Two electrons in an elliptic quantum dot

Two electrons in a trap with frequencies 1 and 2.5 have the relative Hamiltonian H = p² + ¼[x² + 6.25y²] + λ/r on ℝ², in oscillator units, with λ = 4. E₁ ≤ E₂ ≤ … are its triplet levels that are odd in x and even in y.

Bounds, including ρ, are rounded outwards (lower ones down, upper ones up). Gaps come from the printed numbers.

At λ = 0, the levels (i + ½) + 2.5(j + ½), with i odd and j even, begin with 2.75 at (1, 0), 4.75 at (3, 0), 6.75 at (5, 0), 7.75 at (1, 2), 8.75 at (7, 0) and 9.75 at (3, 2). The tangent 4/r ≥ 6/2.32 − 2r²/2.32³ takes 0.640658 off each squared trap frequency, leaving modes 0.5995 and 2.3684. So E₁ ≥ 4.669 from 2.5862 + 1.5 × 0.5995 + 0.5 × 2.3684 and E₂ ≥ 5.868 from 2.5862 + 3.5 × 0.5995 + 0.5 × 2.3684.

Trial functions are rᵏ cos lθ exp(−0.4r²), with θ the angle from the x axis and |l| ≤ k ≤ D. H sends rᵏ to (l² − k²)rᵏ⁻² + λrᵏ⁻¹ + (1.6k + 1.6)rᵏ + (0.9225 − 1.3125 cos²θ)rᵏ⁺², and between l = 1, 3 and 5, cos²θ has diagonal 3/4, 1/2, 1/2 and couplings 1/4 and 1/4.

Levels rise with λ, and if Eₙ₊₁ ≥ ρ, a state with mean η < ρ and variance σ² proves Eₙ ≥ η − σ²/(ρ − η). So start from E₆ ≥ 9.75, and raise λ while the Ritz value of E₅ (D = 28) stays under that.
λ | Ritz values just below η | η − σ²/(ρ − η) | from here on
2.2 | 4.11, 5.92, 7.79, 8.86 | 9.7028 − (9.9×10⁻⁸)/(9.75 − 9.7028) | E₅ ≥ 9.702
3.9 | 4.99, 6.75, 8.55 | 9.6445 − (3.1×10⁻⁹)/(9.702 − 9.6445) | E₄ ≥ 9.644

At λ = 4, take ρ = 9.644. On the lowest three Ritz vectors, each negative eigenvalue μ of H − ρ against (H − ρ)² gives one of Lehmann's lower bounds ρ + 1/μ, from E₃ down. E₁'s gap is relative to its Coulomb shift 2.29.
D | functions | E₃ | E₂ | E₁ | σ² for E₁ | gap | time
4 | 6 | [6.31, 10.40] | [4.88, 7.56] | ≤ 5.171 | 0.70 | – | 7 ms
6 | 12 | [6.89, 9.33] | [5.03, 6.99] | [−1.02, 5.07] | 0.16 | 266% | 10 ms
8 | 20 | [7.25, 8.82] | [6.39, 6.83] | [5.0352, 5.0443] | 0.026 | 0.40% | 10 ms
12 | 42 | [8.47, 8.60] | [6.7889, 6.7932] | [5.042045, 5.042125] | 0.00035 | 0.0035% | 20 ms
16 | 72 | [8.5864, 8.5898] | [6.792364, 6.792424] | [5.04210484, 5.04210550] | 3.0×10⁻⁶ | 2.9×10⁻⁵% | 40 ms
24 | 156 | [8.58962319, 8.58962381] | [6.792416412, 6.792416418] | [5.042105376, 5.042105377] | 1.1×10⁻¹⁰ | 4.4×10⁻⁸% | 0.11 s
For E₁ alone, ρ = 5.868 would have served too. E₁'s trial state has weights 0.8186, 0.1602, 0.0192, 0.0018, 0.0002 in l = 1, 3, 5, 7, 9, and under 0.0001 in each other l.